Extinction rate of a population with one-way infection and gap filling

Each site of an infinite chain is empty (0) or holds a particle (1). Strings of adjacent sites change as follows:
1 → 0 at rate 1
10 → 11 at rate 1
101 → 111 at rate 1.5
Bound the gap α above the empty state: the supremum of the rates at which the mean particle number decays exponentially from every finite start.

Bounds are rounded outwards (lower ones down, upper ones up). The percentage width comes from the printed bounds.

Let [w] count the occurrences of a pattern w, with * for any site, and let a prime denote the expected rate of change. Empty sites can be eliminated, as in [10] = [1] − [11]. Then
[1]′ = −[11] + 1.5[1*1] − 1.5[111]
[11]′ = [1] − 3[11] + 4[1*1] − 4[111]

Lower bounds. These equations need not close. It is enough to find a combination F, at least a multiple of the particle number, with F′ ≤ −γF in every finite configuration; then α ≥ γ.
- F = [1] has F′ = −[11] + 1.5[1*1] − 1.5[111]. On the configurations 1, 11, 101, 111, 1001, 1011, 1101, 1111, −F′/F is 0, 0.50, −0.75, 0.67, 0, −0.17, −0.17, 0.75. In general −F′ + 1.5F = 2.5[11] + 1.5[001] ≥ 0, which does not show decay.
- F = 50[1] − 19[11] = 31[1] + 19[01] has F′ = −19[1] + 7[11] − [1*1] + [111]. On the configurations 1, 11, 101, 111, 1001, 1011, 1101, 1111, −F′/F is 0.38, 0.38, 0.39, 0.38, 0.38, 0.39, 0.39, 0.38. In general −F′ − 0.38F = 0.22[11] + [101] ≥ 0, so α ≥ 0.38.

Upper bounds. Ending the process once its particles span more than 3 sites only speeds the decay. The shapes 1, 11, 101, 111 then have the generator G = [[−2,1,0,0], [2,−3,0,1], [2,0,−5.5,2.5], [0,2,1,−4]]. The vector f = (33, 44, 32, 36) has −Gf = (22, 30, 20, 24) ≤ 0.682f, so α ≤ 0.682. Widths 2, 4, 6, 9, 12 with f optimized give 1.00, 0.531, 0.427, 0.3907, 0.3848 (the last in 3 s).

An F with F′ ≥ −γF likewise gives α ≤ γ. Linear programs over the patterns up to each length, verified in integers, give:
length | α ≥ | α ≤ | seconds
1 | fails (≈ −1.5) | 1.00 | 0.1
2 | 0.3819 | 0.3916 | 0.2
3 | 0.38314 | 0.3880 | 0.2
4 | 0.38344 | 0.3861 | 0.2
5 | 0.38352 | 0.3850 | 0.3
6 | 0.38355 | 0.38430 | 0.6
8 | 0.38356 | 0.38378 | 9

So 0.38356 ≤ α ≤ 0.38378, a width of 0.057% of the upper bound. Of the lengths tried, 2 is the first to prove exponential extinction.